Local energies for the spin-1 XXZ model on a trigonal bipyramid

The bonds ⟨ij⟩ are 1–2, 1–3, 1–4, 1–5, 2–3, 2–4, 2–5, 3–4, 3–5. H = Σ J [Δ SᵢᶻSⱼᶻ − SᵢˣSⱼˣ − SᵢʸSⱼʸ], in the sector whose total Sᶻ is N below its maximum. Enclose the lowest eigenvalue E₀ for
  N = 5; J = 2; Δ = −1/2

Bounds are rounded outwards (lower ones down, upper ones up). Percentages come from the rounded numbers as printed.

Label each site by its number m of steps down from Sᶻ = 1, and write each coefficient as ψ times the root of the product of the binomial coefficients C(2, m). No off-diagonal element is positive, so by Perron–Frobenius some ground state is nonnegative and has every symmetry. Up to the site permutations (1 2 3), (1 2) and (4 5), and flipping all spins, the amplitudes (with their weights) are ψ₁ on 22100 (12), ψ₂ on 22010 (24), ψ₃ on 21110 (96), ψ₄ on 21020 (24), ψ₅ on 21011 (48), ψ₆ on 11120 (16), ψ₇ on 11111 (32). The weight w counts the configurations that share an amplitude, times that product. H is symmetric for the squared norm Σ wψ², and ⟨H⟩ = Σ wψ(Hψ)/Σ wψ². On the amplitudes, H acts as
  (Hψ)₁ = −ψ₁ − 4ψ₂ − 16ψ₃
  (Hψ)₂ = −2ψ₁ + 2ψ₂ − 8ψ₃ − 4ψ₄ − 8ψ₅
  (Hψ)₃ = −2ψ₁ − 2ψ₂ − 3ψ₃ − 2ψ₄ − 4ψ₅ − 2ψ₆ − 4ψ₇
  (Hψ)₄ = −4ψ₂ − 8ψ₃ − 3ψ₄ − 4ψ₆
  (Hψ)₅ = −4ψ₂ − 8ψ₃ − 3ψ₅ − 4ψ₇
  (Hψ)₆ = −12ψ₃ − 6ψ₄
  (Hψ)₇ = −12ψ₃ − 6ψ₅
The row sums are −21, −20, −19, −19, −19, −18, −18, so E₀ ≥ −21 (Gershgorin).

For any positive ψ, the lowest level is a weighted average of the entry-by-entry ratios Hψ/ψ, as the overlap of ψ with that nonnegative ground state shows. So the least ratio is a lower bound (Barta), while ⟨H⟩ is an upper bound. ψ = (6, 6, 5, 5, 5, 5, 5) gives Hψ = (−110, −100, −99, −99, −99, −90, −90), with ratios of about −18.33, −16.67, −19.8, −19.8, −19.8, −18, −18. The least gives E₀ ≥ −99/5 = −19.8, and ⟨H⟩ = (−7920 − 14400 − 47520 − 11880 − 23760 − 7200 − 14400)/(432 + 864 + 2400 + 600 + 1200 + 400 + 800) = −1765/93 ≤ −18.9784.

ψ = (19, 18, 17, 17, 17, 16, 16) gives Hψ = (−363, −342, −323, −323, −323, −306, −306), with ratios of about −19.11, −19, −19, −19, −19, −19.125, −19.125. The least gives E₀ ≥ −153/8 = −19.125, and ⟨H⟩ = (−82764 − 147744 − 527136 − 131784 − 263568 − 78336 − 156672)/(4332 + 7776 + 27744 + 6936 + 13872 + 4096 + 8192) ≤ −19.0273.

ψ = (82, 78, 73, 73, 73, 69, 69) gives Hψ = (−1562, −1468, −1391, −1391, −1391, −1314, −1314), with ratios of about −19.05, −18.82, −19.05, −19.05, −19.05, −19.04, −19.04. The least gives E₀ ≥ −1391/73 ≥ −19.0548, and ⟨H⟩ = (−1537008 − 2748096 − 9748128 − 2437032 − 4874064 − 1450656 − 2901312)/(80688 + 146016 + 511584 + 127896 + 255792 + 76176 + 152352) ≤ −19.0271.

Hence −19.0548 ≤ E₀ ≤ −19.0273, a gap of 0.14% of the trial energy's depth below the best unsymmetrized configuration (at 0). Numerically (uncertified) E₀ ≈ −19.0274, so the lower bound has over 99% of the slack.